The magnetization curve of the spin-½ Heisenberg polyacene strip

Each cell n ∈ ℤ has spins aₙ, bₙ, cₙ and dₙ of length ½ (ħ = 1), and

H = H₀ − h Sᶻ_total, with H₀ = Σₙ [aₙ·cₙ + bₙ·dₙ + cₙ·aₙ₊₁ + dₙ·bₙ₊₁ + 0.5 aₙ·bₙ].

Bound M, the ground state's Sᶻ per cell, for h ≥ 0.

Bounds on energies, M and h are rounded outwards (lower ones down, upper ones up). Widths come from the printed bounds.

Let e(h) be the ground-state energy per cell. At h = 1.6, the translates of

K = 0.75 a₁·c₁ + 0.25 a₂·c₂ + b₁·d₁ + c₁·a₂ + d₁·b₂ + 0.5 a₂·b₂ − 0.5 aᶻ₁ − 1.1 aᶻ₂ − 0.75 bᶻ₁ − 0.85 bᶻ₂ − 1.5 cᶻ₁ − 0.1 cᶻ₂ − 1.6 dᶻ₁

add up to H. The lowest sectors of K begin at −2.314 for total Sᶻ = −½ (35 states), −2.678 for ½ (35), −2.7012 for 3/2 (21) and −2.524 for 5/2 (7). So e(1.6) ≥ −2.702.

Below, L ≤ e comes in the same way from clusters of up to ten spins, with the best added operator that cancels between translates. These are separate certificates, which are not printed, and L(1.6) = −2.555 improves on the bound from K. A matrix-product state with ⟨H₀⟩ ≤ ε and magnetization m (both rounded safely) gives e ≤ U = ε − hm, rounded up. Reversing all spins shows that M ≥ 0 for h > 0. A ground state at h is a trial state at h′, so (h′ − h)M ≤ U(h) − L(h′), and the best h′ on each side gives the last column. A cluster certificate proves M = 2 for h > 2.281.

h | ε | m | U | L | proved M
0 | −1.8265 | 0 | −1.8265 | −1.905 | within ±0.30
0.2 | −1.8155 | 0.092 | −1.8339 | −1.914 | 0 to 0.41
0.4 | −1.7851 | 0.1938 | −1.8626 | −1.946 | 0 to 0.50
0.6 | −1.7336 | 0.2966 | −1.9115 | −2.003 | 0.01 to 0.58
0.8 | −1.6566 | 0.4064 | −1.9817 | −2.077 | 0.11 to 0.68
1 | −1.5492 | 0.5255 | −2.0747 | −2.158 | 0.21 to 0.78
1.2 | −1.4041 | 0.6572 | −2.1927 | −2.255 | 0.31 to 0.91
1.4 | −1.2097 | 0.8065 | −2.3388 | −2.385 | 0.45 to 1.07
1.6 | −0.9176 | 1 | −2.5176 | −2.555 | 0.66 to 1.23
1.8 | −0.6684 | 1.1434 | −2.7265 | −2.764 | 0.85 to 1.40
2 | −0.1846 | 1.3975 | −2.9796 | −3.006 | 1.07 to 1.65
2.2 | 0.4914 | 1.7186 | −3.2895 | −3.308 | 1.41 to 1.93
2.4 | 1.125 | 2 | −3.675 | −3.675 | 2

The trial magnetization rises at every step of this grid until it saturates.

At h = 1.2, the rows 0.6 and 1.6 give (−2.003 + 2.1927)/0.6 ≤ M ≤ (−2.1927 + 2.555)/0.4. That interval depends on the cluster (a run of sites in the order a₁, b₁, c₁, d₁, a₂, …) as follows.

best of up to three clusters of each length, by the sum of both L | L(0.6) | L(1.6) | M(1.2) | width, as a part of saturation | time
a₁…b₂ | −2.206 | −2.762 | 0 to 1.43 | 72% | 0.07 s
b₁…d₂ | −2.151 | −2.692 | 0.06 to 1.25 | 60% | 0.2 s
a₁…d₂ | −2.05 | −2.612 | 0.23 to 1.05 | 41% | 0.5 s
a₁…a₃ | −2.026 | −2.578 | 0.27 to 0.97 | 35% | 2 s
first table (up to 10 spins) | −2.003 | −2.555 | 0.31 to 0.91 | 30% | 7 s

The rounded table can't prove an exactly flat plateau, but it limits how wide one can be. A state of magnetization M has ⟨H₀⟩ ≥ L + hM for every row of the first table. To be a ground state it must lie at or below every trial energy, which is possible only between the fields listed here for chosen values of M.

M | ⟨H₀⟩ ≥ | lowest h | highest h
0 | −1.905 | 0 | (−1.7336 + 1.905)/0.2966 ≤ 0.58
1 | −0.955 | (−0.955 + 1.2097)/(1 − 0.8065) ≥ 1.31 | (−0.1846 + 0.955)/(1.3975 − 1) ≤ 1.94